Handy–Bessis bounds for the double well 2x¹² − 4x²

A particle on the whole line has H = p² + V, with V = 2x¹² − 4x² and ħ = 2m = 1. V has local minima of −2.68 at x ≈ ±0.896; a local maximum of 0 at x = 0. Bound the lowest level, E₀.

Bounds, including derived ones, are rounded outwards (lower ones down, upper ones up). Widths come from the printed numbers.

The lowest state has no node, so μₜ = ∫xᵗψ dx are the moments of a positive measure. For a test function h, (H − E)h = R with
  R = −h″ + (2x¹² − 4x² − E)h.
At E = E₀, ∫Rψ dx = 0. Taking h = xᵗ for even t gives
  2μₜ₊₁₂ − 4μₜ₊₂ − Eμₜ − t(t − 1)μₜ₋₂ = 0
With μ₀ = 1, in terms of E, μ₂, μ₄, μ₆, μ₈ and μ₁₀,
  μ₁₂ = 0.5E + 2μ₂
  μ₁₄ = 1 + 0.5Eμ₂ + 2μ₄
  μ₁₆ = 6μ₂ + 0.5Eμ₄ + 2μ₆
  μ₁₈ = 15μ₄ + 0.5Eμ₆ + 2μ₈
  μ₂₀ = 28μ₆ + 0.5Eμ₈ + 2μ₁₀

Their Hankel matrix must be positive. For instance,
  μ₈μ₁₂ − μ₁₀² = 0.5Eμ₈ − μ₁₀² + 2μ₂μ₈ ≥ 0
  μ₁₀μ₁₄ − μ₁₂² = −0.25E² + μ₁₀ − 2Eμ₂ + 0.5Eμ₁₀μ₂ + 2μ₁₀μ₄ − 4μ₂² ≥ 0
Where that fails, some h has R > 0, which the integral above forbids at E₀. At E = 0.1,
  h = x⁶ − 3x⁴ − 0.6x² + 5.7
  h″ = 30x⁴ − 36x² − 1.2
  R = 2x¹⁸ − 6x¹⁶ − 1.2x¹⁴ + 11.4x¹² − 4x⁸ + 11.9x⁶ − 27.3x⁴ + 13.26x² + 0.63
R is positive, with minimum 0.14 at x ≈ ±0.927. As h > 0 too, the local energy E + R/h exceeds E, and E₀ > 0.1 (Barta).
At E = 2,
  h = x⁶ − 10x⁴ + 40x² − 41
  h″ = 30x⁴ − 120x² + 80
  R = 2x¹⁸ − 20x¹⁶ + 80x¹⁴ − 82x¹² − 4x⁸ + 38x⁶ − 170x⁴ + 204x² + 2
R is positive, with minimum 2.0 at x = 0. Here h changes sign at x ≈ ±1.23. Kept only where h < 0, so that hR < 0, the test function is a trial state of energy below E, so E₀ < 2.
The table has the best bounds found as more moments are used, each with an exactly checked h. Diagonalization guides the search for E. The interval's width is relative to the first excitation energy, E₁ − E₀ ≈ 3.39.

moments up to | largest parity block | E₀ | width | seconds
x¹² | 4 | ≥ −2.7 | — | 0.02
x¹⁴ | 4 | ≥ −2.7 | — | 0.02
x¹⁶ | 5 | ≥ −2.1 | — | 0.02
x²⁰ | 6 | [0.36, 0.89] | 0.16 | 0.03
x²⁴ | 7 | [0.40, 0.558] | 0.047 | 0.04
x²⁸ | 8 | [0.514, 0.552] | 0.011 | 0.04
x³² | 9 | [0.515, 0.5235] | 0.0025 | 0.05
x⁴⁰ | 11 | [0.52178, 0.52212] | 1.0×10⁻⁴ | 0.08

Any positive factor may multiply both the measure and the test function, which changes the recursion. With moments up to x²⁴, and factors scaled to the diagonalized state's size:

factor | E₀ | width
exp(−0.4x²) | [0.39, 0.557] | 0.049
exp(−x²) | [0.45, 0.62] | 0.050
exp(−2x²) | [0.473, 0.71] | 0.070
exp(−0.3x⁴) | [0.486, 0.561] | 0.022
exp(−0.8x⁴) | [0.500, 0.546] | 0.014
exp(−2x⁴) | [−0.6, 0.80] | 0.41

With the factor exp(−0.8x⁴),
  R = −h″ + 6.4x³h′ + (2x¹² − 10.24x⁶ + 5.6x² − E)h
  2μₜ₊₁₂ − 10.24μₜ₊₆ + 0.8(8t + 7)μₜ₊₂ − Eμₜ − t(t − 1)μₜ₋₂ = 0
At E = 0.4,
  h = x¹⁰ − 6x⁸ + 40x⁴ − 19.3x² + 95
  h′ = 10x⁹ − 48x⁷ + 160x³ − 38.6x
  h″ = 90x⁸ − 336x⁶ + 480x² − 38.6
  R = 2x²² − 12x²⁰ + 69.76x¹⁶ + 22.84x¹⁴ + 259.6x¹² − 750.8x¹⁰ + 110.032x⁸ + 611.2x⁶ − 371.12x⁴ + 59.72x² + 0.6
R is positive, with minimum 0.42 at x ≈ ±0.609. Also h > 0, so E₀ > 0.4.
At E = 0.6,
  h = x⁸ − 4.5x⁴ + 3.04x² − 11
  h′ = 8x⁷ − 18x³ + 6.08x
  h″ = 56x⁶ − 54x² + 6.08
  R = 2x²⁰ − 9x¹⁶ − 4.16x¹⁴ − 22x¹² + 102.88x¹⁰ − 31.7296x⁸ − 83.76x⁶ + 58.636x⁴ − 9.424x² + 0.52
R is positive, with minimum 0.077 at x ≈ ±0.323. Here h changes sign at x ≈ ±1.51, so E₀ < 0.6.

moments up to | E₀ with this factor | width | seconds
x¹² | ≥ −5.6 | — | 0.02
x¹⁴ | [−0.8, 1.8] | 0.77 | 0.02
x¹⁶ | [0.26, 1.8] | 0.45 | 0.03
x²⁰ | [0.36, 0.59] | 0.068 | 0.03
x²⁴ | [0.500, 0.546] | 0.014 | 0.04
x²⁸ | [0.5198, 0.529] | 0.0027 | 0.05
x³² | [0.5208, 0.52226] | 4.3×10⁻⁴ | 0.06
x⁴⁰ | [0.522037, 0.522075] | 1.1×10⁻⁵ | 0.1

Perturbation theory about the oscillator 16x², whose lowest state is exp(−2x²), multiplies that state by 1 + h₁ + h₂ + …, with
  h₁ = (4759275x² − 207900x⁴ − 221760x⁶ − 190080x⁸ − 135168x¹⁰ − 81920x¹²)/3932160
Its partial sums, of the terms as rounded, compare with the best bounds on E₀ as follows.

order | energy term | sum | (sum − nearer bound)/(E₁ − E₀)
0 and 1 | ≈ 1.579 | 1.579 | 0.31
2 | ≈ −0.890 | 0.689 | 0.049
3 | ≈ 23.301 | 23.990 | 6.9
4 | ≈ −8832.423 | −8808.433 | −2600

Let E* be the lowest level for odd states. With test functions x exp(−0.8x⁴) h,
  R = −h″ + (6.4x³ − 2x⁻¹)h′ + (2x¹² − 10.24x⁶ + 12x² − E)h
  2μₜ₊₁₂ − 10.24μₜ₊₆ + 0.8(8t + 15)μₜ₊₂ − Eμₜ − t(t + 1)μₜ₋₂ = 0
  μ₁₂ = 0.5E − 6μ₂ + 5.12μ₆
  μ₁₄ = 3 + 0.5Eμ₂ − 12.4μ₄ + 5.12μ₈
  μ₁₆ = 10μ₂ + 0.5Eμ₄ − 18.8μ₆ + 5.12μ₁₀
At E = 3.7,
  h = x¹⁰ − 3x⁸ − 10x⁶ + 37x⁴ − 37x² + 59.6
  h′ = 10x⁹ − 24x⁷ − 60x⁵ + 148x³ − 74x
  h″ = 90x⁸ − 168x⁶ − 300x⁴ + 444x² − 74
  R = 2x²² − 6x²⁰ − 20x¹⁸ + 63.76x¹⁶ − 43.28x¹⁴ + 297.6x¹² − 572.18x¹⁰ − 224.02x⁸ + 1033.896x⁶ − 634.5x⁴ + 112.1x² + 1.48
R is positive, with minimum 0.30 at x ≈ ±0.665. Also h > 0, so E* > 3.7.
At E = 4.1,
  h = x⁶ − 2.7x⁴ + 2.7x² − 4.1
  h′ = 6x⁵ − 10.8x³ + 5.4x
  h″ = 30x⁴ − 32.4x² + 5.4
  R = 2x¹⁸ − 5.4x¹⁶ + 5.4x¹⁴ − 18.44x¹² + 27.648x¹⁰ + 22.752x⁸ − 63.636x⁶ + 36.03x⁴ − 6.27x² + 0.61
R is positive, with minimum 0.11 at x ≈ ±0.894. Here h changes sign at x ≈ ±1.52, so E* < 4.1.
Moments up to x⁴⁰ put E* in [3.91115, 3.911232], and E* − E₀ in [3.389075, 3.389195].